Local-energy lower bounds in the S sector of (p̄, μ⁻, ⁴He)

Particle 1 is an antiproton of mass 8.88, 2 is a muon of mass 1, and 3 is a ⁴He nucleus of mass 35.28, idealized as nonrelativistic point charges in continuous space. With ħ, e and the muon's mass set to 1,
H = p₁²/17.76 + p₂²/2 + p₃²/70.56 − 2/r₁ − 2/r₂ + 1/r₁₂,
where r₁ and r₂ are measured from particle 3 and p₃ = −p₁ − p₂.
The S sector has L = 0 and even parity. Its continuum starts at E∞ = −14.18869565…, the 1s energy of (p̄, ⁴He), whose reduced mass is about 7.094. Bound the bottom E₁ of its spectrum from below without knowing any higher level, with gaps relative to the binding energy B = E∞ − E₁.

Bounds and the final range are rounded outwards (lower ends down, upper ends up). Gaps come from the printed numbers.

Barta's inequality. Take φ = exp(−S), which needn't be normalizable. Writing ψ = φf gives ⟨H⟩ = ∫ |φ|² Σᵢ|∇ᵢf|²/(2mᵢ) + ⟨Hφ/φ⟩, so E₁ is at least the infimum of the local energy Hφ/φ = V + Σᵢ(ΔᵢS − |∇ᵢS|²)/(2mᵢ). The poles of the potential V cancel if S's slope in each distance is exactly that pair's reduced mass times its attraction, here 7.0943478 × 2, (882/907) × 2 and −(222/247) × 1. That gives S₀ ≈ 14.1887r₁ + 1.94487r₂ − 0.898785r₁₂ and, with θᵢ the angle at particle i,
Hφ/φ ≈ −16.583 + 1.436 cos θ₁ + 1.748 cos θ₂ − 0.782 cos θ₃.
This is least on a straight line, since a stationary triangle would need all three cosines' coefficients to share a strict sign. With particle 1, 2 or 3 in the middle it is −17.053, −17.677 or −12.617, so E₁ ≥ −17.68. Dropping the repulsion and p₃² gives −19.76, which is worse. From above, 111 Hylleraas terms give E₁ ≤ −14.68610, which sets the scale B ≈ 0.4974.

Cubic corrections. Take S = S₀ + P/(ℓ² + r₁² + r₂²) with ℓ = 0.3, where the cubic P leaves those slopes unchanged wherever two particles meet. Hφ/φ is concave in P, so the best P solves a convex problem. Its terms were dropped one at a time, always the one least missed on a sample of triangles. The table admits them in the reverse order, and gives the best bound so far:
term added | E₁ ≥ | gap/B
r₁₂² | −17.68 | 6.0
r₁³ | −17.68 | 6.0
r₂(r₁² − r₁₂²) | −16.83 | 4.3
r₂³ | −15.81 | 2.3
r₁(r₂² − r₁₂²) | −15.655 | 1.9
r₁₂³ | −15.635 | 1.9
[r₁r₂(r₁ + r₂ − r₁₂) + r₁₂(r₁² + r₂²)/2] | −15.163 | 0.96
r₁₂(r₁² − r₂²) | −15.047 | 0.73
r₁² | −15.045 | 0.72
r₂² | −15.031 | 0.69
With all the terms, ℓ = 0.1 gives −15.137, ℓ = 0.6 gives −15.086 and ℓ = 2 gives −15.41.

Certificates. Clearing denominators turns Hφ/φ − E into a polynomial of degree 11, and its Bernstein coefficients are checked to be nonnegative on boxes of size and shape that cover all triangles, however large. With P's coefficients rounded, which can cost a little,
P = 0.13r₁₂² − 1.2r₁³ − 0.51r₂³ − 0.5r₂(r₁² − r₁₂²) proves E₁ ≥ −15.86;
P = 0.11r₁₂² − 1.7r₁³ − 0.4r₂³ − 0.26r₁(r₂² − r₁₂²) − 0.42r₂(r₁² − r₁₂²) proves E₁ ≥ −15.7;
P = 0.0861r₁₂² − 1.81r₁³ − 1.11r₂³ − 0.689r₁₂³ − 0.917r₁(r₂² − r₁₂²) − 1.18r₂(r₁² − r₁₂²) − 0.267r₁₂(r₁² − r₂²) + 1.16[r₁r₂(r₁ + r₂ − r₁₂) + r₁₂(r₁² + r₂²)/2] proves E₁ ≥ −15.062. On a few triangles, the local energy of S₀ compares as follows with that for the last P, whose three parts use the unrounded slopes:
r₁, r₂, r₁₂ | Hφ/φ for S₀ | S's three slopes | V | terms linear in S | quadratic term | Hφ/φ
0.1, 0.2, 0.2 | −14.89 | 13.8, 1.63, −0.208 | −25.000 | 26.176 | −14.685 | −13.509
0.1, 0.5, 0.4 | −17.05 | 14.0, 0.954, 0.360 | −21.50 | 22.61 | −14.54 | −13.43
0.1, 0.5, 0.6 | −12.62 | 14.1, 1.39, 0.0558 | −22.33 | 22.24 | −14.65 | −14.74
0.2, 0.1, 0.1 | −17.68 | 13.0, 1.93, −0.509 | −20.0000 | 22.9037 | −14.8784 | −11.9747
0.2, 0.3, 0.4 | −13.87 | 13.4, 1.79, −0.0477 | −14.17 | 13.88 | −13.93 | −14.22
0.3, 0.4, 0.5 | −14.32 | 13.0, 1.72, 0.104 | −9.67 | 9.22 | −13.65 | −14.10
0.4, 0.5, 0.1 | −17.05 | 13.2, 1.44, −0.463 | 1.00 | 3.51 | −14.05 | −9.54
0.5, 0.2, 0.4 | −16.31 | 12.2, 2.37, −0.136 | −11.50 | 14.81 | −13.78 | −10.47

What holds the cubic bound down at ℓ = 0.3. The dual optimum (uncertified) is a distribution over the triangles where Hφ/φ is least. Each row merges nearby triangles and shows the heaviest:
weight | r₁, r₂, r₁₂
55% | 0.146, 0.591, 0.662
21% | ≈ 0, 0.476, 0.476 (flat)
17% | infinitely large, as 1.00 : 0.75 : 0.25 (flat)
4% | infinitely large, as ≈ 0 : 1.00 : 1.00 (flat)
3% | 0.130, ≈ 0, 0.130 (flat)
< 1% | all others

Higher degrees. Take S = S₀ + P/(ℓ² + r₁² + r₂²)ⁿ, with P of degree 2n + 1 and ℓ from a coarse scan:
n | coefficients | ℓ | E₁ ≥ | gap/B | seconds
1 | 10 | 0.3 | −15.031 | 0.69 | 1
2 | 40 | 0.2 | −14.7045 | 0.037 | 9
3 | 98 | 0.2 | −14.6893 | 0.0064 | 90
So −14.6893 ≤ E₁ ≤ −14.68610. The binding energy lies between 0.49740 and 0.50061.